Casimir bounds for spins 2 on a centred triangle

All 4 sites have spin s = 2. H = Σ J Sᵢ·Sⱼ over 6 bonds:
J = 2 on 1–2, 1–3, 1–4
J = 1 on 2–3, 2–4, 3–4
Bound E₀, the lowest of its 625 energies, by splitting H into solvable pieces.

Bounds are rounded outwards (lower ones down, upper ones up). Gaps come from the printed bounds.

If H is a sum of pieces, E₀ is at least the sum of their lowest eigenvalues. S(A) sums the spins on the sites A, so S(A)² = Σ s(s+1) + 2Σ Sᵢ·Sⱼ. Two such spins of sizes a and b, coupled to c (written a ⊗ b → c), have S(A)·S(B) = [c(c+1) − a(a+1) − b(b+1)]/2. Images are under the 6 symmetries generated by (3 4) and (2 3).

Minimizing each bond, E₀ ≥ −3×2×2×(2 + 1) − 3×2×(2 + 1) = −54. That would need S₁·S(2,3,4) = −3×6 = −18, below its minimum −14.

A star is a site with some of its neighbours. A linear program shares the couplings among stars:
  1.5 S₁·S(2,3,4) ≥ −1.5×2×(6 + 1) = −21
  0.5 S₂·S(1,3,4) ≥ −0.5×2×(6 + 1) = −7; likewise S₃·S(1,2,4) and S₄·S(1,2,3)
Pairs in several pieces get their full J: 1.5 + 0.5 = 2 on 1–2; 2×0.5 = 1 on 2–3 (and pairs equivalent by symmetry). So E₀ ≥ −21 − 3×7 = −42. No weights do better: ⟨Sᵢ·Sⱼ⟩ = −14/3 on 1–2, 1–3, 1–4, 2–3, 2–4, 3–4 obeys all such inequalities at this energy. But it makes S(1,2,3,4)² = 24 + 2×(−6×14/3) = −32, below its minimum 0.

Adding triangles and tetrahedra:
  S₁·S(2,3,4) ≥ −2×(6 + 1) = −14
  0.5 S(1,2,3,4)² ≥ 0
Pairs in several pieces get their full J: 2×1 = 2 on 1–2. Subtract the squares' s(s+1) terms, 2×6 = 12. So E₀ ≥ −14 − 12 = −26. Bicliques such as S(1,2)·S(3,4) gain nothing.

S(A)², S(B)² and S(A)·S(B) commute, so mixed pieces are solvable too, bonded or not:
  2 S₁·S(2,3,4) + 0.5 S(2,3,4)² is least at 2 ⊗ 4 → 2: 2×(−10) + 0.5×20 = −10
Subtract the squares' s(s+1) terms, 1.5×6 = 9. So E₀ ≥ −10 − 9 = −19.

Any state's mean energy bounds E₀ from above. A collinear state with 2, 3 down frustrates 1–4, 2–3 and gives −2×8 − 2×4 + 4 + 8 = −12. In a coupled state Sᵢ acts as gᵢS(A) (projection theorem), with g = 1 at first. Joining A to B adds the energy K times the product S(A)·S(B), where K = Σ J gᵢgⱼ over the bonds between them:
  Align S(2,3) to 4: g = 1/2, inner bonds 1×4 = 4.
  S(2,3) with S₄, 4 ⊗ 2 → 4: product (20 − 20 − 6)/2 = −3, K = 2×1×(1/2) = 1, energy −3; g scales by (20 − 3)/20 = 17/20 and 3/20.
  S₁ with S(2,3,4), 2 ⊗ 4 → 2: product (6 − 6 − 20)/2 = −10, K = 2×2×(17/40) + 2×(3/20) = 2, energy −20.
So E₀ ≤ 4 − 3 − 20 = −19, with S = 2.

method | certified E₀ | relative gap to −19.000
6 bonds | ≥ −54.000 | 184%
+ 16 stars | ≥ −42.000 | 121%
+ 5 triangles and tetrahedra | ≥ −26.000 | 37%
+ 3 bicliques | ≥ −26.000 | 37%
1 piece as above | ≥ −19.000 | 0
SDP, ⟨O†O⟩ ≥ 0 for O linear in the spins (2 moments, <0.1 s) | ≥ −21.001 | 11%
SDP, O quadratic (8 moments, <0.1 s) | ≥ −19.126 | 0.66%
collinear | ≤ −12.000 | 37%
coupled | ≤ −19.000 | 0

The bounds meet: E₀ = −19 exactly, and the coupled state minimizes every piece of the last split at once.